Exactly solvable pieces for the spin-1 Heisenberg model on the bilayer kagome lattice, J = (1, 1/2)

Spins 1 sit on the infinite bilayer kagome lattice. Its 2D cell has six sites (A1 to A6), and A2(0,1) is A2 shifted by (0,1) cells. Each cell's 15 bonds form two symmetry classes:
class 1, J₁ = 1: A1–A2, A1–A2(0,1), A1–A3, A1–A3(−1,1), A2–A3, A2–A3(−1,0), A4–A5, A4–A5(−1,1), A4–A6, A4–A6(0,1), A5–A6, A5–A6(1,0) (in a layer, making separate nets)
class 2, J₂ = 1/2: A1–A4, A2–A6, A3–A5 (rungs, making dimers)
H = Σ J Sᵢ·Sⱼ counts each bond once, with ħ = 1. Bound the ground-state energy per site, e.

Decimal bounds are rounded outwards (lower ones down, upper ones up). Gaps and percentages come from the printed numbers.

Let cₖ be the mean of ⟨S·S⟩ over class k. The classes have 2 and 1/2 bonds per site, so e = 2c₁ + (1/4)c₂. An operator inequality on a small piece, averaged over its symmetry copies, constrains c₁ and c₂ in any state. Minimizing e under such constraints gives a lower bound. A piece's sites are numbered as listed, and a sum of spins shares its letter with its quantum number.

Single bonds allow −2 ≤ c₁, c₂ ≤ 1, so e ≥ −9/2, with the optimum c = (−2, −2).

Stars.
(a) On the four-arm star {A1, A2, A3, A2(0,1), A3(−1,1)}, K = S₂+S₃+S₄+S₅ and T = S₁+K give S₁·K = (1/2)T(T+1) − (1/2)K(K+1) − 1, with minimum −5 at (K, T) = (4, 3) (next −4 at (3, 2), then −3 at (2, 1)). Its four bonds of class 1 give 4c₁ ≥ −5, which the last optimum's −8 violates.
(b) On the five-arm star {A1, A2, A3, A4, A2(0,1), A3(−1,1)}, K = S₂+…+S₆ and T = S₁+K give S₁·K = (1/2)T(T+1) − (1/2)K(K+1) − 1, with minimum −6 at (K, T) = (5, 4) (next −5 at (4, 3), then −4 at (3, 2)). Its bonds 1–2, 1–3, 1–5, 1–6 (class 1) and 1–4 (class 2) give 4c₁ + c₂ ≥ −6, which the last optimum's −10 violates.
By (a) and (b), e = (1/4)(4c₁) + (1/4)(4c₁ + c₂) ≥ −5/4 − 3/2 = −11/4, now at c = (−5/4, −1).

Simplices.
(c) On the triangle {A1, A2, A3}, T = S₁+S₂+S₃ gives S₁·S₂ + S₁·S₃ + S₂·S₃ = (1/2)T(T+1) − 3, with minimum −3 at T = 0 (next −2 at 1, then 0 at 2). Its three bonds of class 1 give 3c₁ ≥ −3, which the last optimum's −15/4 violates.
By (b) and (c), e = (1/4)(4c₁ + c₂) + (1/3)(3c₁) ≥ −3/2 − 1 = −5/2, now at c = (−1, −2).

Complete multipartite pieces gain nothing, as c = (−1, −2) still satisfies the one inequality kept for these pieces: 2c₁ + 2c₂ ≥ −6, from equal weights on the square {A1, A5, A3, A4} (opposite corners first).

Pieces with weighted inner bonds.
(d) On the bow tie {A1, A2, A3, A2(0,1), A3(−1,1)}, K = S₂+S₃, L = S₄+S₅, M = K+L and T = S₁+M give 2S₁·M + S₄·S₅ + S₂·S₃ = T(T+1) − M(M+1) + (1/2)L(L+1) + (1/2)K(K+1) − 6, with minimum −8 at (K, L, M, T) = (1, 1, 2, 1), (1, 2, 3, 2) and (2, 2, 4, 3) (next −7 at (0, 1, 1, 0) and (0, 2, 2, 1)), up to swapping like groups of sites. Its six bonds of class 1, counted with their weights, give 10c₁ ≥ −8, which the last optimum's −10 violates.
(e) On the 6-site piece {A1, A4, A2, A3, A2(0,1), A3(−1,1)}, K = S₃+S₄, L = S₅+S₆, M = S₂+K+L and T = S₁+M give 2S₁·M + S₅·S₆ + S₃·S₄ = T(T+1) − M(M+1) + (1/2)L(L+1) + (1/2)K(K+1) − 6, with minimum −10 at (K, L, M, T) = (1, 1, 3, 2), (1, 2, 4, 3) and (2, 2, 5, 4) (next −9 at (0, 1, 2, 1) and (0, 2, 3, 2)), up to swapping like groups of sites. Its bonds 1–3, 1–4, 1–5, 1–6, 3–4, 5–6 (class 1) and 1–2 (class 2), counted with their weights, give 10c₁ + 2c₂ ≥ −10, which the last optimum's −14 violates.
By (d) and (e), e = (3/40)(10c₁) + (1/8)(10c₁ + 2c₂) ≥ −3/5 − 5/4 = −37/20, now at c = (−4/5, −1).

Trial states give upper bounds.
Point the spins in a plane, with A1 at 0°, A2 at 120°, A3 at 240°, A4 at 180°, A5 at 60°, A6 at 300° in every cell. Then c₁ = cos 120° and c₂ = cos 180°, so e ≤ −5/4 = −1.25.
Put A3, A4 and A6 down and A1, A2 and A5 up in every cell. Then 8 of 12 and 3 of 3 bonds are antiparallel, so c = (−1/3, −1) and e ≤ −11/12 < −0.9166.
On each antiparallel bond, with i up and j down, now apply exp(−2iθ SˣᵢSʸⱼ), and write s = sin θ, u = cos θ. These gates commute, and a partner of spin S shortens a site's mean spin by u^(2S). Summing 2S over a site's partners gives m = 6 (A1, A2, A4, A6) and 10 (A3, A5). With g = uᵐ⁻¹, a gated bond's ⟨S·S⟩ is multiplied by gᵢgⱼ + s(gᵢ + gⱼ), and any other's by u^(2S) for each partner that its ends don't share:
  c₁ = (1/3)u⁸ − (2/3)u¹⁴ − (2/3)su⁵ − (2/3)su⁹
  c₂ = −(2/3)u¹⁰ − (1/3)u¹⁸ − (4/3)su⁵ − (2/3)su⁹
At s = 0.17, c ≈ (−0.45115, −1.14172) and e ≤ −1.1877.
Or isolate the triangles {A1, A2, A3} and {A4, A5, A6}, repeated in every cell. Rotation-averaged ground states make all other bonds vanish. On {A1, A2, A3}, the levels are those of (c). So e ≤ (−2 × 3)/6 = −1.

Each row keeps the pieces above it, except in the last column. Gaps run from the exact fractions above to the −5/4 of the coplanar state, relative to its magnitude.
pieces added | inequalities kept for these pieces (the strongest for each left side) | e ≥ | gap | e ≥ from these and single bonds
single bonds | 4 | −4.5000 | 260% | −4.5000
stars | 5 | −2.7500 | 120% | −2.7500
simplices | 1 | −2.5000 | 100% | −2.5000
complete multipartite pieces | 1 | −2.5000 | 100% | −4.2500
pieces with weighted inner bonds | 13 | −1.8500 | 48% | −1.8500
The last column also rests on:
  for simplices, e = (1/4)c₂ + (2/3)(3c₁) ≥ −1/2 − 2 = −5/2
  for complete multipartite pieces, e = (7/4)c₁ + (1/8)(2c₁ + 2c₂) ≥ −7/2 − 3/4 = −17/4
Of the inequalities kept in all rows together, 14 aren't printed above, as no bound in the table needs them.

So −1.8500 ≤ e ≤ −1.2500. The coplanar state, with c = (−1/2, −1), leaves slack 3 in (d) and 3 in (e). Multiplied by 3/40 and 1/8, that is 37.5% and 62.5% of the gap of 3/5. With e ≤ −5/4, single bonds and the lettered inequalities force −0.800 ≤ c₁ ≤ −0.375.

Varying J₂ alone needs no new inequality. The bound is then a broken line:
J₂ | optimal c | e ≥
0 to 4/5 | (−4/5, −1) | −8/5 − (1/2)J₂
4/5 to 2 | (−3/5, −2) | −6/5 − J₂